Ranking 4 shapes of H₆⁵⁺

Shape I: Sites 1–6 are fixed in the xy plane at (0,1), (1,2), (2,1), (3,0), (3,2) and (5,2), with x in units of 0.55 and y in units of 0.55√3.
Shape II: Sites 1–6 are fixed in the xy plane at (0,1), (1,0), (2,1), (3,2), (5,2) and (7,2), with x in units of 0.55 and y in units of 0.55√3.
Shape III: Sites 1–6 are fixed in the xy plane at (0,0), (1,1), (2,0), (2,2), (4,2) and (6,2), with x in units of 0.55 and y in units of 0.55√3.
Shape IV: Sites 1–6 are fixed in the xy plane at (0,2), (1,1), (1,3), (2,0), (2,2) and (2,4), with x in units of 0.55 and y in units of 0.55√3.
Each site holds a proton. An electron in ℝ³ has H = −½Δ − Σ Zᵢ/rᵢ in atomic units, Zᵢ being the 6 charges and rᵢ its distances to them. How do I, II, III and IV rank by the ground energy E, and by E + U with the nuclear repulsion U?

Bounds are rounded outwards (lower ones down, upper ones up). Differences and the percentage come from the printed bounds.

First, each one's point group, its repulsion, and the upper bound from an atomic orbital exp(−Zᵢrᵢ) on the best site:
I (Cs): U = 7/1.1 + 4/√3.63 + 3/2.2 + 1/√8.47 is in [10.1703, 10.1704]. Site 3 feels the potential 4/1.1 + 1/1.91 ≈ 4.16, and gives E ≤ −3.78.
II (Cs): U = 6/1.1 + 2/√3.63 + 2/2.2 + 3/√8.47 + 1/√14.52 + 1/√15.73 is in [8.9587, 8.9588]. Site 3 feels the potential 3/1.1 + 1/1.91 + 1/2.91 ≈ 3.59, and gives E ≤ −3.42.
III (Cs): U = 6/1.1 + 2/√3.63 + 3/2.2 + 3/√8.47 + 1/√14.52 is in [9.1611, 9.1612]. Site 2 feels the potential 3/1.1 + 1/1.91 + 1/2.91 ≈ 3.59, and gives E ≤ −3.42.
IV (C₂v): U = 7/1.1 + 3/√3.63 + 2/2.2 + 2/√8.47 + 1/√14.52 is in [9.7969, 9.7970]. Site 5 feels the potential 3/1.1 + 2/1.91 ≈ 3.77, and gives E ≤ −3.57.

By Lieb's monotonicity theorem, E can't fall if none of the 15 distances shrinks.
E(III) ≤ E(II): sending III's sites 1–6 to II's 2, 3, 1, 4, 5, 6 stretches R₃₅ from 2.2 to 2.91 and R₃₆ from 2.91 to 3.97.

Write E = −k²/2. Relative to −½Δ + k²/2, each k/rᵢ has the eigenvalue 1/n on the nth shell of Sturmians (hydrogen orbitals with exponent k) about its site. Raising these to 1/(N+1) past shell N can only strengthen the attraction, and dropping them only weaken it, so finite matrices enclose E (Birman–Schwinger). The table has these enclosures, and how many of the 6 pairs they order.
N | I | II | III | IV | by E | by E+U | time
2 | [−4.87, −3.28] | [−4.61, −2.76] | [−4.62, −2.84] | [−4.83, −3.15] | 0 | 0 | 50 ms
4 | [−4.51, −4.35] | [−4.01, −3.63] | [−4.07, −3.75] | [−4.38, −4.10] | 4 | 4 | 60 ms
6 | [−4.487, −4.458] | [−3.940, −3.856] | [−4.016, −3.952] | [−4.344, −4.299] | 6 | 6 | 0.2 s
8 | [−4.483, −4.470] | [−3.928, −3.901] | [−4.007, −3.985] | [−4.337, −4.321] | 6 | 6 | 0.9 s
10 | [−4.4804, −4.4742] | [−3.925, −3.912] | [−4.0034, −3.9939] | [−4.3344, −4.3268] | 6 | 6 | 3.1 s

With the best bounds above, the differences in E are IV − I in [0.139, 0.154], III − IV in [0.323, 0.341] and II − III in [0.068, 0.092]. So I < IV < III < II. The widest enclosure is 2.4% of the least difference between I and II, 0.5492. The differences in E + U are III − II in [0.110, 0.134], IV − III in [0.295, 0.313] and I − IV in [0.219, 0.234]. So II < III < IV < I.